Proving Temple's hypothesis for ¹A₁, ³B₂ and ¹B₂ in Li₂He⁶⁺ (isosceles triangle with apex angle 90°, R = 0.6 bohr)

Two electrons move in the continuum around fixed nuclei: Li(1) and Li(2) are each a distance R from He, at an angle of 90°, where R = 0.6. In atomic units Ĥ = h₁ + h₂ + 1/r₁₂, with h = −∇²/2 − 3/r_Li(1) − 2/r_He − 3/r_Li(2). Energies omit the nuclear repulsion, 2·6/0.6 + 9/0.8485 ≈ 30.607. The point group is C2v, with Li(1) at (0, 0.42, −0.11), He at (0, 0, 0.32) and Li(2) at (0, −0.42, −0.11). In each of the sectors ¹A₁ (totally symmetric), ³B₂ (transforming like y) and ¹B₂, the levels are E₀ ≤ E₁ ≤ …, with each multiplet counted once. How much repulsion must a bound on E₁ keep for Temple's inequality to bound E₀?

Bounds are rounded outwards (lower ones and ρ down, upper ones up). Gaps and widths come from the printed numbers, and the gaps are rounded up.

For a normalized ψ of K symmetrized correlated Gaussians, λ = ⟨Ĥ⟩ is an upper bound and r = (Ĥ − λ)ψ is the residual. If λ < ρ ≤ E₁, then (Ĥ − E₀)(Ĥ − ρ) ≥ 0, which gives Temple's E₀ ≥ λ − ‖r‖²/(ρ − λ). Even with half its kinetic energy, h is certified to stay above −17.3. So with T the electrons' kinetic energy and any s > 0, Ĥ + c ≥ (T + s)/2 for c = 34.6 + s/2. Dividing the product by Ĥ + c discounts the residual's short wavelengths, and gives the weighted bound E₀ ≥ λ − μ(ρ + c)/(ρ − λ) for a certified μ ≥ 2⟨r|(T + s)⁻¹|r⟩. Both norms are rounded up far enough to cover the rounding of λ.

The states of h below −1.66 are counted by the eigenvalues above 1 of its Birman–Schwinger kernel. Expanding that in 1950 Sturmians, with a bound on the rest, shows that eigenvalue number 30 is at most 0.959, so there are only 29: 12×a₁ + 7×b₂ + 7×b₁ + 3×a₂. Gaussian orbitals |i⟩ approximate those, and 5×a₁ + 2×b₂ + a₂ + 2×b₁ more, marked °, allow for correlation. Bounds on their residuals prove h ≥ Σ eᵢ|i⟩⟨i| − 1.66(1 − P), where P projects on all 39. These are the main ones used below, with their radius about the centre of charge, their mean inverse distance from each kind of centre (which shows where they sit) and their e:

orbital | √⟨r²⟩ | ⟨1/r_Li(1)⟩ | ⟨1/r_He⟩ | e
1a₁ | 0.522 | 2.24 | 2.32 | −12.875
1b₂ | 0.685 | 2.36 | 1.52 | −9.154
2a₁ | 0.807 | 1.43 | 2.04 | −6.902
2b₂ | 1.5 | 0.94 | 0.91 | −3.781
3b₂ | 1.6 | 0.88 | 0.77 | −3.576
6a₁ | 1.9 | 0.69 | 0.83 | −3.163
4b₂ | 2.8 | 0.52 | 0.51 | −2.080
12a₁ | 3.3 | 0.41 | 0.47 | −1.826
15a₁° | 1.8 | 1.27 | 1.67 | −0.294
9b₂° | 1.5 | 2.00 | 1.25 | −0.197
17a₁° | 0.90 | 1.90 | 2.41 | 1.717

Without repulsion a configuration has its bare energy, the sum of its e. A state with an electron outside P is only known to lie above −12.875 − 1.66 = −14.535, a ceiling on every bound from these orbitals. Bazley's projection restores part of the repulsion: by Cauchy–Schwarz, 1/r₁₂ is at least the operator that is (Q r₁₂ Q)⁻¹ on a set Q of configurations and 0 elsewhere, so that replacement lowers every level. A bound is set either by an eigenvalue of the matrix inside Q or by something left outside. Q starts from the lowest two configurations. Each later step adds the lowest one outside if that holds the bound down, and otherwise the one that gains most at that step. The first few give a certificate: with their bare energies D on a diagonal and a rounded matrix M ≥ Q r₁₂ Q, completing squares in D + M⁻¹ − x leaves as many negative ones as there are eigenvalues below x. That is done with the exact M⁻¹ and shown rounded, without terms under 0.0005, and rounding M and x can leave it a little below the table's row for the same configurations. The conclusions use each table's last row, and not these short certificates. Each table also shows how far below λ the two bounds on E₀ fall with that ρ, rounded up.

¹A₁ has 17·18/2 (a₁⊗a₁) + 9·10/2 (b₂⊗b₂) + 9·10/2 (b₁⊗b₁) + 4·5/2 (a₂⊗a₂) = 253 configurations. With K = 256 (70 s), λ = −23.8987610, ‖r‖² = 0.457, s = 5, c = 37.1 and μ = 4.47×10⁻⁶.

added to Q | its bare energy | ρ set by | ρ | ρ − λ | Temple gap | weighted gap
nothing |  | 1a₁ 2a₁ | −19.777 | 4.1217610 | 0.111 | 0.0000188
(1a₁)² | −12.875 − 12.875 = −25.750 | 1a₁ 2a₁ | −19.777 | 4.1217610 | 0.111 | 0.0000188
1a₁ 2a₁ | −12.875 − 6.902 = −19.777 | Q's matrix | −18.520 | 5.3787610 | 0.0850 | 0.0000155
1a₁ 6a₁ | −12.875 − 3.163 = −16.038 | Q's matrix | −18.482 | 5.4167610 | 0.0844 | 0.0000154
1a₁ 15a₁° | −12.875 − 0.294 = −13.169 | Q's matrix | −18.460 | 5.4387610 | 0.0841 | 0.0000154
1a₁ 12a₁ | −12.875 − 1.826 = −14.701 | Q's matrix | −18.434 | 5.4647610 | 0.0837 | 0.0000153
1a₁ 17a₁° | −12.875 + 1.717 = −11.158 | Q's matrix | −18.420 | 5.4787610 | 0.0835 | 0.0000153
all 253 |  | Q's matrix | −18.307 | 5.5917610 | 0.0818 | 0.0000151

Dropping the repulsion already gives ρ > λ. For the first three, with x = −18.484:

rows of M | rows of M⁻¹, to four decimals | diagonal of D + M⁻¹ − x
0.675  −0.022  −0.001 | 1.4829  0.0427  0.0062 | −5.7831
−0.022  0.797  −0.226 | 0.0427  1.3020  0.1627 | 0.0090
−0.001  −0.226  1.809 | 0.0062  0.1627  0.5731 | 3.0191

The quadratic form is about −5.783(v₁ − 0.007v₂ − 0.001v₃)² + 3.019(v₃ + 0.054v₂)² + 0.0006v₂². Outside Q nothing is below (1b₂)² at −18.308, so E₁ ≥ −18.484, against the table's −18.482.

³B₂ has 17·9 (a₁⊗b₂) + 9·4 (b₁⊗a₂) = 189 configurations. With K = 256 (68 s), λ = −20.8278788, ‖r‖² = 0.442, s = 10, c = 39.6 and μ = 4.40×10⁻⁶.

added to Q | its bare energy | ρ set by | ρ | ρ − λ | Temple gap | weighted gap
nothing |  | 1a₁ 2b₂ | −16.656 | 4.1718788 | 0.106 | 0.0000242
1a₁ 1b₂ | −12.875 − 9.154 = −22.029 | 1a₁ 2b₂ | −16.656 | 4.1718788 | 0.106 | 0.0000242
1a₁ 2b₂ | −12.875 − 3.781 = −16.656 | 1a₁ 3b₂ | −16.451 | 4.3768788 | 0.101 | 0.0000233
1a₁ 3b₂ | −12.875 − 3.576 = −16.451 | 1b₂ 2a₁ | −16.056 | 4.7718788 | 0.0927 | 0.0000218
1b₂ 2a₁ | −9.154 − 6.902 = −16.056 | Q's matrix | −15.971 | 4.8568788 | 0.0911 | 0.0000215
1a₁ 4b₂ | −12.875 − 2.080 = −14.955 | Q's matrix | −15.955 | 4.8728788 | 0.0908 | 0.0000214
1a₁ 9b₂° | −12.875 − 0.197 = −13.072 | Q's matrix | −15.941 | 4.8868788 | 0.0905 | 0.0000214
all 189 |  | Q's matrix | −15.901 | 4.9268788 | 0.0898 | 0.0000212

Dropping the repulsion already gives ρ > λ. For the first three, with x = −15.972:

rows of M | rows of M⁻¹, to four decimals | diagonal of D + M⁻¹ − x
0.947  −0.089  0.105 | 1.0689  0.0597  −0.0664 | −4.9881
−0.089  1.440  −0.138 | 0.0597  0.7037  0.0580 | 0.0197
0.105  −0.138  1.567 | −0.0664  0.0580  0.6477 | 0.1687

The quadratic form is about −4.988(v₁ − 0.012v₂ + 0.013v₃)² + 0.170(v₃ + 0.337v₂)² + 0.0011v₂². Outside Q nothing is below 1b₂ 2a₁ at −16.056, so E₁ ≥ −16.056.

¹B₂ has 17·9 (a₁⊗b₂) + 9·4 (b₁⊗a₂) = 189 configurations. With K = 256 (66 s), λ = −20.0075524, ‖r‖² = 0.477, s = 10, c = 39.6 and μ = 6.70×10⁻⁶.

added to Q | its bare energy | ρ set by | ρ | ρ − λ | Temple gap | weighted gap
nothing |  | 1a₁ 2b₂ | −16.656 | 3.3515524 | 0.143 | 0.0000459
1a₁ 1b₂ | −12.875 − 9.154 = −22.029 | 1a₁ 2b₂ | −16.656 | 3.3515524 | 0.143 | 0.0000459
1a₁ 2b₂ | −12.875 − 3.781 = −16.656 | 1a₁ 3b₂ | −16.451 | 3.5565524 | 0.135 | 0.0000437
1a₁ 3b₂ | −12.875 − 3.576 = −16.451 | 1b₂ 2a₁ | −16.056 | 3.9515524 | 0.121 | 0.0000400
1b₂ 2a₁ | −9.154 − 6.902 = −16.056 | Q's matrix | −15.958 | 4.0495524 | 0.118 | 0.0000392
1a₁ 4b₂ | −12.875 − 2.080 = −14.955 | Q's matrix | −15.940 | 4.0675524 | 0.118 | 0.0000390
1a₁ 9b₂° | −12.875 − 0.197 = −13.072 | Q's matrix | −15.923 | 4.0845524 | 0.117 | 0.0000389
all 189 |  | Q's matrix | −15.872 | 4.1355524 | 0.116 | 0.0000385

Dropping the repulsion already gives ρ > λ. For the first three, with x = −15.959:

rows of M | rows of M⁻¹, to four decimals | diagonal of D + M⁻¹ − x
0.630  −0.100  0.137 | 1.6326  0.1011  −0.1346 | −4.4374
−0.100  1.430  −0.139 | 0.1011  0.7117  0.0546 | 0.0147
0.137  −0.139  1.557 | −0.1346  0.0546  0.6590 | 0.1670

The quadratic form is about −4.437(v₁ − 0.023v₂ + 0.030v₃)² + 0.171(v₃ + 0.301v₂)² + 0.0014v₂². Outside Q nothing is below 1b₂ 2a₁ at −16.056, so E₁ ≥ −16.056.

Below, E₀ is enclosed by λ and the smallest gap. Separate Ritz calculations bound E₁ from above. The width of E₀'s enclosure is given relative to the ionization energy (the ion's ground energy, from a separate trial function, less this level's upper bound: −12.866 + 23.898 = 11.032 for ¹A₁, −12.866 + 20.827 = 7.961 for ³B₂, −12.866 + 20.007 = 7.141 for ¹B₂).

sector | leading configurations of E₀ → E₁ (uncertified) | E₀ | width | E₁ | E₁ − E₀
¹A₁ | (1a₁)² (99%) → 1a₁ 2a₁ (96%) | [−23.8987761, −23.8987610] | 0.00014% | [−18.307, −18.219] | [5.591, 5.680]
³B₂ | 1a₁ 1b₂ (over 99%) → 1a₁ 2b₂ (85%) | [−20.8279000, −20.8278788] | 0.00027% | [−15.901, −15.871] | [4.926, 4.957]
¹B₂ | 1a₁ 1b₂ (98%) → 1a₁ 2b₂ (91%) | [−20.0075909, −20.0075524] | 0.00054% | [−15.872, −15.827] | [4.135, 4.181]

The second Ritz value of ψ's Gaussians, −18.175 in ¹A₁, −15.768 in ³B₂ and −15.729 in ¹B₂, is above E₁ and would be a false ρ. The lowest triplet is ³B₂, as the same methods give ³A₁ ≥ −18.631, ³B₁ ≥ −17.783 and ³A₂ ≥ −15.657.